Bound states of a waveguide link with two leads

· ← A · · · · ·
· · B C D E · F
· G H I J K L M
← N · · O · P ·
· · · Q R · · ·

A to R are unit squares. Each arrow continues its row or column to infinity. With hard walls, bound the eigenvalues λₙ of −∇² below the continuum.

Bounds are rounded outwards (lower ones down, upper ones up). Gaps and binding energies come from the printed numbers.

The leads are 1 wide, so the continuum's edge is π² = 9.869604. Cutting off the leads and separating these pieces, with Neumann conditions on all sides that aren't entirely wall, can only lower any level that lies below the edge:

piece | size | hard on | levels/π²
ABH | 1×3 | bottom, top | 0 + (1/3)² = 1/9; 0 + (2/3)² = 4/9; too high: 0 + 1 = 1
CI, EK, GN, LP | 1×2 | bottom, top | 0 + (1/2)² = 1/4; too high: 0 + 1 = 1
DJ | 1×2 | top | 0 + (1/4)² = 1/16; 0 + (3/4)² = 9/16; too high: 1 + (1/4)² = 17/16
FM | 1×2 | right, bottom, top | (1/2)² + (1/2)² = 1/2; too high: (1/2)² + 1 = 5/4
O | 1×1 | left, right | too high: 1 + 0 = 1
QR | 2×1 | left, right, bottom | (1/2)² + (1/2)² = 1/2; too high: 1 + (1/2)² = 5/4

With ten values below 1, at most ten levels lie there. Hard walls around BCDEHIJK (4×2, with 5/16, 1/2 and 13/16) prove at least three.

Cut each lead off. A hard wall at the cut raises the levels. A Robin wall with the coefficient κ = √(t − ε), where t is that lead's threshold, can only lower any level that lies below the energy ε. With ε at the edge, finite elements (Lehmann–Goerisch from below, Ritz from above) bracket the count:

lead kept, in widths | Robin levels ≥ | hard levels ≤ | count | time
0 | 2.808, 4.433, 6.825, 7.646, 7.877, 8.529, 8.818, 9.791, 10.43 | 2.812, 4.462, 6.932, 7.975, 8.711, 9.376, 9.849, 10.37 | 7 to 8 | 0.8 s
1/2 | 2.810, 4.449, 6.891, 7.920, 8.269, 8.845, 8.988, 9.796, 10.40 | 2.811, 4.452, 6.906, 7.949, 8.556, 8.984, 9.622, 9.884 | 7 to 8 | 0.9 s
3/2 | 2.810, 4.450, 6.898, 7.935, 8.400, 8.879, 9.169, 9.799, 10.29 | 2.811, 4.451, 6.900, 7.938, 8.429, 8.896, 9.285, 9.821, 10.50 | 8 | 0.9 s

Putting ε at each level gives the lower bounds below, and trial tails that decay at the rate κ give the upper ones. Binding is the edge minus the upper bound.

n | κ | lower | upper | binding/edge | gap/binding
1 | 2.656 | 2.81028 | 2.81030 | 71.5% | 0.00028%
2 | 2.327 | 4.45011 | 4.45014 | 54.9% | 0.00055%
3 | 1.723 | 6.89871 | 6.89891 | 30.1% | 0.0067%
4 | 1.39 | 7.93640 | 7.93658 | 19.6% | 0.0093%
5 | 1.206 | 8.41436 | 8.41462 | 14.7% | 0.018%
6 | 0.991 | 8.88705 | 8.88715 | 9.95% | 0.010%
7 | 0.8055 | 9.21978 | 9.22051 | 6.58% | 0.11%
8 | 0.2534 | 9.805223 | 9.805310 | 0.65% | 0.14%

So exactly eight levels lie below the edge. The maps give the trial probabilities in percent (uncertified), with the sign of ψ, or ± where both signs matter.

n = 1, with under 1% in the leads:
 · <1  ·  ·  ·  ·  ·
 ·  5 17 19  5  · <1
<1  5 18 24  6 <1 <1
<1  ·  ·  1  · <1  ·
 ·  · <1 <1  ·  ·  ·

n = 2, with under 1% in the leads:
  ·  +1   ·   ·   ·   ·   ·
  · +17 +12  −8  −9   ·  <1
 +1 +15 +11 −12 −13  −1  <1
 <1   ·   ·  <1   ·  <1   ·
  ·   ·  <1  <1   ·   ·   ·

n = 3, with under 1% in the leads:
  ·  +2   ·   ·   ·   ·   ·
  · +10  ±6  ±5  +9   ·  <1
 +3 +10  −7  ±8 +20 +14  +3
 +1   ·   ·  <1   ·  +2   ·
  ·   ·  <1  <1   ·   ·   ·

n = 4, with 1% in the leads:
  ·  −1   ·   ·   ·   ·   ·
  ·  −2  +3  ±2  −4   ·  +3
 −4  −5  +3  ±2  ±3 +39 +18
 −2   ·   ·  <1   ·  +8   ·
  ·   ·  <1  <1   ·   ·   ·

n = 5, with 9% in the leads:
  ·  −8   ·   ·   ·   ·   ·
  ·  −9  −4  −2  −3   ·  <1
+22  +8  +3  +6  ±1  +1  +1
+19   ·   ·  +3   ·  <1   ·
  ·   ·  <1  +1   ·   ·   ·

n = 6, with 4% in the leads:
  ·  +4   ·   ·   ·   ·   ·
  ·  +3  −5 −13  −4   ·  <1
 −3  <1  ±1 +20  +2  <1  <1
 −5   ·   · +20   ·  <1   ·
  ·   ·  +3 +13   ·   ·   ·

n = 7, with 24% in the leads:
  · +26   ·   ·   ·   ·   ·
  ·  +9  ±2  +3  −1   ·  <1
 +4  −7  −5  ±1  −3  +1  +2
+12   ·   ·  <1   ·  <1   ·
  ·   ·  <1  <1   ·   ·   ·

n = 8, with 6% in the leads:
  ·  −2   ·   ·   ·   ·   ·
  ·  <1  +4  +5  +3   ·  <1
 <1  −1  −2  −9  −1  <1  <1
 <1   ·   · +10   ·  <1   ·
  ·   · +14 +43   ·   ·   ·